Delsarte–Yudin bounds for 140 particles on the sphere S⁷ with the Riesz repulsion 1/r^(3/2)

N = 140 classical particles lie on the unit sphere in ℝ⁸, and r is the chord between two. The energy E sums 1/r^(3/2) over all 9730 pairs, and E₀ is its minimum.

Bounds are rounded outwards (lower ones down, upper ones up). Gaps come from the printed bounds.

With t = x·y = 1 − r²/2, a pair has f(t) = 1/(2 − 2t)^(3/4). The zonal polynomials of S⁷ are P₁ = t, P₂ = (8t² − 1)/7, P₃ = (10t³ − 3t)/7, P₄ = (40t⁴ − 20t² + 1)/21, P₅ = (56t⁵ − 40t³ + 5t)/21, P₆ = (896t⁶ − 840t⁴ + 180t² − 5)/231, … By the addition theorem, each structure factor S_k = 1 + (1/70) Σ_pairs P_k(t) is a sum of squares. For h = Σ c_k P_k,
E = 9800 c₀ − 70 h(1) + Σ_pairs (f − h) + 70 Σ_(k≥1) c_k S_k,
so E₀ ≥ 9800 c₀ − 70 h(1) if h ≤ f and c₁, c₂, … ≥ 0.

Where should h touch f? The uniform moments are ⟨t^j⟩ = 0, 1/8, 0, 3/80, 0, 1/64, … If S₁ to S_m vanished, a particle's 139 partners would have Σ t^j = 140⟨t^j⟩ − 1 = −1, 33/2, −1, 17/4, −1, 19/16, … up to j = m. Rule m, the Gauss or Radau quadrature for these sums, puts w partners at each root t of a polynomial. As f's derivatives are nonnegative, its Hermite interpolant there is an h ≤ f. Each has c_k ≥ 0, and proves E₀ ≥ 70 Σ w f. The last column is the rule's own 1 + Σ w P_(m+1)(t), which no real configuration can make negative. All entries are calculated from the unrounded t and w.
m | polynomial | t (w) | f(t) | lower bound | S_(m+1)
1 | 139t + 1 | −0.007 (139) | 0.5914 | 5754 | −19
2 | (t + 1)(276t − 31) | −1 (14.93), 0.112 (124.07) | 0.3536, 0.6502 | 6016 | −20
3 | 262t² + 14t − 31 | −0.372 (65.57), 0.318 (73.43) | 0.4691, 0.7926 | 6227.0 | −4.3
4 | (t + 1)(310t² − 34t − 31) | −1 (2.68), −0.266 (77.18), 0.376 (59.14) | 0.3536, 0.4982, 0.8467 | 6262.7 | −3.6
5 | 240t³ + 70t² − 58t − 7 | −0.610 (19.64), −0.111 (74.47), 0.429 (44.89) | 0.4161, 0.5493, 0.9057 | 6281.25 | 0.40
At m = 6 the rule needs w = −0.49 at t = −1. Rule 5 has S₇ = 2.9, S₈ = 1.7, S₉ = −0.48, S₁₀ = 0.71, S₁₁ = 1.6.

For an explicit h of degree 5, round the nodes to −0.6, −0.6, −0.1, −0.1, 0.4, 0.4 (doubled where h is tangent). Calculated unrounded and shown to 6 decimals, f's divided differences are
order 0: 0.417963, 0.417963, 0.553583, 0.553583, 0.872196, 0.872196
order 1: 0.19592, 0.271241, 0.377443, 0.637225, 1.090245
order 2: 0.150642, 0.212404, 0.519564, 0.906039
order 3: 0.123523, 0.30716, 0.77295
order 4: 0.183638, 0.46579
order 5: 0.282152
h = 0.417963 + 0.19592(t + 0.6) + 0.150642(t + 0.6)² + 0.123523(t + 0.6)²(t + 0.1) + 0.183638(t + 0.6)²(t + 0.1)² + 0.282152(t + 0.6)²(t + 0.1)²(t − 0.4)
= 0.594448 + 0.442943t + 0.378097t² + 0.394723t³ + 0.46579t⁴ + 0.282152t⁵
= 0.659177 + 0.596629 P₁ + 0.534618 P₂ + 0.417382 P₃ + 0.24454 P₄ + 0.105807 P₅.
Here f − h = (t + 0.6)²(t + 0.1)²(t − 0.4)² f⁽⁶⁾(ξ)/720 ≥ 0, h(1) = 2.55815 and E₀ ≥ 6280.8.

Rule 5 violates S₉ ≥ 0. Linear programs go further, with h ≤ f proved in interval arithmetic.
degree | k > 5 held at S_k ≈ 0 | nearest shells t (w) with w ≥ 0.01, uncertified | lower bound | next S_k ≤ −0.002 (k ≤ 20) | seconds
9 | 9 | −0.448 (15.99), −0.085 (69.18), 0.434 (43.59) | 6282.01 | – | 0.1

The best of 136 numerical descents has, numerically, 140 inequivalent sites, with t from −0.855 to 0.588. Its verified energy gives 6282.01 ≤ E₀ ≤ 6286.92. Random positions average 6484.3, so the correlation energy (the amount that the upper bound saves) is 197.4. Relative to the correlation energy, the gap is 270% at degree 1, 137% at 2, 30% at 3, 12% at 4, 2.9% at 5 and 2.5% at 9.

Of the remaining gap of 4.91, Σ (f − h) supplies 64.1% (all shares are uncertified, and from unrounded values). Here the trial's pairs are assigned to the relaxed optimum's nearest shell in t:
r | partners, relaxed | partners, trial | share of gap
1.064 | 43.6 | 45.29 | 49.8%
1.473 | 69.2 | 62.43 | 10.4%
1.702 | 16.0 | 22.19 | 0.9%
1.827 | 10.2 | 9.1 | 3.0%
The S_k supply 35.9%. Forbidding P_k at degree 9 adds the last column to the relative gap. A 0 means zero within the solvers' tolerance.
k | c_k | relaxed S_k | trial S_k | share of gap | loss
1 | 0.598 | 0 | 3.7×10⁻⁸ | under 0.1% | 965%
2 | 0.542 | 0 | 9.4×10⁻⁵ | 0.1% | 242%
3 | 0.427 | 0 | 0.00090 | 0.5% | 116%
4 | 0.256 | 0 | 0.0070 | 2.6% | 25%
5 | 0.108 | 0 | 0.053 | 8.1% | 8.4%
6 | 0 | 0.61 | 1.2 | 0% | 0
7 | 0 | 2.6 | 2.0 | 0% | 0
8 | 0 | 1.6 | 1.0 | 0% | 0
9 | 0.0244 | 0 | 0.70 | 24.6% | 0.39%

No slack term can exceed the gap, so a ground state has every r ≥ 0.26 (by interval bounds on the last f − h; the trial's least is 0.907) and S₁ ≤ 4.91/(70c₁) ≤ 0.12, or |Σx| ≤ 4.1.